Density-matrix conditions for a 10-site piece of the triangular lattice in the attractive Hubbard model

The sites, with one orbital each, lie on a triangular grid:

 1   2   3   4
       5   6   7   8
         9      10

The 15 nearest-neighbour bonds are 1–2–3–4, 5–6–7–8, 2–5, 3–5, 3–6, 4–6, 4–7, 5–9, 6–9, 7–10 and 8–10. The Hamiltonian is H = −t Σ hᵢⱼ + U Σ nᵢ↑nᵢ↓, where hᵢⱼ = Σσ (c†ᵢσ cⱼσ + h.c.) hops along a bond. Here t = 1 and U = −2, so energies are in units of t.

We bound E₀, the lowest energy of this finite lattice model with 10 electrons and any spin, by minimizing ⟨H⟩ under conditions that every two-electron density matrix obeys. The dual solutions are verified in interval arithmetic.

Bounds are rounded outwards (lower ones down, upper ones up, after a tiny safety margin that can shift even round values). Gaps, gains and their percentages come from the printed numbers.

The one-electron levels are −3.528, −2.117, −1.091, −0.668, 0.098, 1, 1.162, 1.375, 1.684 and 2.085, so 10 free electrons close a shell below a gap of 0.902. The best determinant found gives E₀ ≤ −19.997 and a Lanczos vector of spin 0 over 63,504 determinants gives E₀ ≤ −20.487, a correlation energy of 0.490.

Averaged over spin rotations and the symmetry (8↔10), the one- and two-electron density matrices have 1883 distinct entries, which fix ⟨H⟩ and are tied by ⟨Σnᵢ⟩ = 10 and ⟨c†c(Σnᵢ − 10)⟩ = 0. Condition D asks for ⟨A†A⟩ ≥ 0 for every combination A of products cc, which gives blocks of 55 singlet and 45 triplet pairs. Alone, it lets all 45 electron pairs take the ground state of two electrons with the one-body terms divided by 9. That energy is at least −2.1079 for a singlet and −0.6273 for a triplet, so E₀ ≥ 45×(−2.1079) = −94.8555. This puts 4.75 electrons in one orbital.

Q does the same for c†c†, and G for c†c less a constant, with 100 charge and 100 spin operators. T1 and T2 ask for ⟨A†A + AA†⟩ ≥ 0 with A made of ccc or of c†cc, in which three-electron terms cancel. Here their terms lie on at most two sites or on one of the 25 connected triples. Symmetry splits the blocks further.

conditions | largest block | seconds | E₀ ≥ | gap/correlation energy
DQ | 46 | 1.5 | −90.001 | 14187%
DG | 82 | 4.2 | −20.698 | 43%
DQG | 82 | 4.4 | −20.635 | 30%
DQG + T1 | 118 | 6.2 | −20.605 | 24%
DQG + T2 terms within a bond | 90 | 4.4 | −20.635 | 30%
DQG + T2 terms on any two sites | 228 | 8.3 | −20.581 | 19%
DQG + T1 + T2 | 363 | 25 | −20.531 | 9.0%

The optima found violate the missing conditions by these lowest eigenvalues, for A with a unit vector of coefficients over distinct products of spin orbitals.

optimum | Q (singlet, triplet) | G (charge, spin) | T1 (spin ½, 3/2) | T2 (spin ½, 3/2)
D | −2.3, −2.3 | −12, −19 | −3.0, −3.0 | −19, −19
DQ | imposed | ≈ 0, −4.0 | −0.50, −0.50 | −4.0, −4.0
DG | −0.026, −0.0063 | imposed | −0.017, −0.0030 | −0.032, −0.012
DQG | imposed | imposed | −0.015, −0.0024 | −0.022, −0.013
DQG + T1 | imposed | imposed | imposed | −0.011, −0.0069

A most violated T2 operator at the DQG optimum has 0.4%, 70.9% and 28.7% of its weight on one, two and three sites. Of the 0.104 that T1 and T2 gain together, T1 alone brings 29% and T2 within bonds 0%. Taking one block out of DQG lowers its unrounded bound by 69.365 for G's spin block, 0.041 for Q's singlets, 0.025 for G's charge block, 0.012 for D's singlets, 0.002 for D's triplets and 0.002 for Q's triplets. Some of the uncertified optimal moments compare with the symmetry-averaged trial state's as follows.

moment | DQ | DQG | all five | trial state
⟨n₁⟩ | 1.000 | 1.708 | 1.722 | 1.741
⟨n₂⟩ | 1.000 | 0.958 | 0.953 | 0.948
⟨n₃⟩ | 1.000 | 0.954 | 0.957 | 0.954
⟨n₄⟩ | 1.000 | 1.066 | 1.069 | 1.075
⟨n₅⟩ | 1.000 | 0.853 | 0.847 | 0.844
⟨n₁↑n₁↓⟩ | 4.500 | 0.770 | 0.774 | 0.785
⟨n₂↑n₂↓⟩ | 4.500 | 0.298 | 0.287 | 0.281
⟨n₃↑n₃↓⟩ | 4.500 | 0.303 | 0.292 | 0.283
⟨n₄↑n₄↓⟩ | 4.500 | 0.358 | 0.349 | 0.346
⟨n₅↑n₅↓⟩ | 4.500 | 0.250 | 0.234 | 0.226
⟨h₁₂⟩ | 0.000 | 0.994 | 0.998 | 0.985
⟨h₂₃⟩ | 0.000 | 1.077 | 1.088 | 1.103
⟨h₂₅⟩ | 0.000 | 0.937 | 0.943 | 0.948
⟨h₃₄⟩ | 0.000 | 0.806 | 0.805 | 0.795
⟨h₃₅⟩ | 0.000 | 0.891 | 0.900 | 0.908
⟨S₁·S₂⟩ | 0.000 | −0.075 | −0.079 | −0.079
⟨S₂·S₃⟩ | 0.000 | −0.082 | −0.087 | −0.091
⟨S₂·S₅⟩ | 0.000 | −0.064 | −0.069 | −0.071
⟨S₃·S₄⟩ | 0.000 | −0.045 | −0.051 | −0.052
natural occupation 4 | 1.000 | 1.934 | 1.938 | 1.944
natural occupation 5 | 1.000 | 1.902 | 1.900 | 1.919
natural occupation 6 | 1.000 | 0.069 | 0.065 | 0.056
natural occupation 7 | 1.000 | 0.067 | 0.063 | 0.054

As U varies, the first three rungs give these lower bounds.

U | best determinant | trial spin | E₀ ≤ | DQ | DG | DQG | last gap/correlation energy
−4 | −25.938 | 0 | −27.562 | −180.001 | −28.193 | −28.021 | 28%
1 | −12.006 | 0 | −12.147 | −12.627 | −12.215 | −12.193 | 33%
2 | −9.431 | 0 | −10.012 | −11.333 | −10.312 | −10.217 | 35%
4 | −5.281 | 0 | −6.761 | −9.701 | −7.739 | −7.556 | 54%
8 | −2.721 | 0 | −3.730 | −7.866 | −5.008 | −4.848 | 111%
16 | −1.372 | 0 | −1.963 | −5.930 | −2.833 | −2.748 | 133%